The transverse-field Ising model on a ring of 11 with one edge capped, at Γ = 3

With Pauli matrices on 12 sites, H = C − Γ Σ Xᵢ and C = Σ J ZᵢZⱼ over 13 bonds:
J = 2 on 1–11, 2–3
J = 1 on 1–2, 1–12, 2–12, 4–5, 5–6, 8–9, 9–10
J = −1 on 3–4, 6–7, 7–8, 10–11
Bound the lowest energy E₀.

Bounds are rounded outwards (lower ones down, upper ones up), and the values g(b) are rounded down before they are summed. Errors come from the printed bounds.

C is least, −13, in 2 configurations, such as {1,2,5,9} down, which frustrates 1–2. So −13 − 12×3 = −49 ≤ E₀ ≤ −36, the energy with every X = 1. Give each site half of its bonds' energy, of size at most ½Σ|J|. Xᵢ anticommutes with that, so E₀ ≥ −8×√(3² + 1²) − 2×√(3² + 1.5²) − 2×√(3² + 2²) ≥ −39.218.

No off-diagonal element is positive, so E₀ ≥ min Hψ/ψ over configurations, for any ψ > 0 (Barta). Take ψ = r^(C/2) with r = 0.857. If flipping site i raises C by 2bᵢ, then Hψ/ψ = Σ g(bᵢ) with g(b) = −b/2 − 3×0.857ᵇ, which is at least −3.619 at b = 4, −3.389 at 3, −3.204 at 2, −3.071 at 1, −3 at 0, −3.001 at −1, −3.085 at −2, −3.267 at −3, −3.562 at −4. The worst configuration at each value of C:
C | configurations | down spins of the worst | Hψ/ψ
−13 | 2 | {1,2,5,9} | 2g(3) + 10g(2) ≥ −38.818
−11 | 32 | {1,3,4,6,7,8} | g(4) + 2g(3) + 6g(2) + 3g(0) ≥ −38.621
−9 | 66 | {1,5,9} | g(4) + g(3) + 7g(2) + g(0) + g(−1) + g(−2) ≥ −38.522
−7 | 256 | {1,3,4,6,7} | g(4) + 2g(3) + 4g(2) + 3g(0) + 2g(−2) ≥ −38.383
−5 | 422 | {1,4,5,9} | g(4) + g(3) + 5g(2) + 2g(0) + 2g(−2) + g(−3) ≥ −38.465
−3 | 512 | {3,4,6,7,8,10} | g(3) + 6g(2) + 2g(0) + g(−2) + g(−3) + g(−4) ≥ −38.527
−1 | 814 | {5,9} | 7g(2) + 2g(−1) + g(−2) + 2g(−4) ≥ −38.639
1 | 704 | {3,4,6…10} | g(3) + 4g(2) + 2g(0) + 3g(−2) + g(−3) + g(−4) ≥ −38.289
3 | 478 | {4,6,7,8,10} | 5g(2) + 2g(0) + g(−2) + 2g(−3) + 2g(−4) ≥ −38.763
5 | 480 | {3,4,6,8,9,10} | g(3) + 2g(2) + 2g(0) + 5g(−2) + g(−3) + g(−4) ≥ −38.051
7 | 206 | {4…8,10} | 3g(2) + 2g(0) + 3g(−2) + 2g(−3) + 2g(−4) ≥ −38.525
9 | 64 | {3,4,5,6,8,9,10} | g(3) + 2g(0) + 7g(−2) + g(−3) + g(−4) ≥ −37.813
11 | 58 | {4,5,6,8,10} | g(2) + 2g(0) + 5g(−2) + 2g(−3) + 2g(−4) ≥ −38.287
15 | 2 | {4,5,6,8,9,10} | 8g(−2) + 2g(−3) + 2g(−4) ≥ −38.338
So Barta's bound is E₀ ≥ −38.818.

The eigenvector certifies −37.55175 ≤ E₀ ≤ −37.55174. It has mean X ≈ 0.96, and weight ≈ 0.0038 on the 2 minima of C. Optimized Barta and Rayleigh bounds, with sizes counted after symmetry, and errors from that upper end relative to the 1.55174 that it gains below −36:
  log ψ ∝ C (1 parameter): −38.785 (79%) and −37.536 (1.0%)
  a weight per bond (7 parameters): −38.470 (59%) and −37.537 (0.95%)
  + ZᵢZⱼ at distance 2 (14 parameters, 0.3 s): −37.717 (11%) and −37.55116 (0.037%)
  + all ZᵢZⱼ (36 parameters, 0.9 s): −37.597 (2.9%) and −37.55169 (<0.01%)
  + any function of each bᵢ (37 parameters, 0.7 s): −37.581 (1.9%) and −37.55172 (<0.01%)
Minimizing ⟨H⟩ subject only to ⟨O†O⟩ ≥ 0 needs no enumeration. It gives −37.587 (2.3%; 115 moments) with O spanned by 1 and single Paulis, −37.587 (2.3%; 214 moments) with bond ZZ too and −37.55197 (0.015%; 1191 moments, 1 s) with all bond strings.

The two simple lower bounds at other fields, each retuned, with wC shared out among the sites and the rest bounded by C's minimum:
Γ | w | anticommutation ≥ | r | Barta ≥ | E₀ ≤
0.25 | 0.35 | −14.55 | 0.473 | −13.62 | −13.17
1 | 1 | −19.40 | 0.69 | −18.42 | −16.48
10 | 1 | −121.02 | 0.952 | −120.89 | −120.47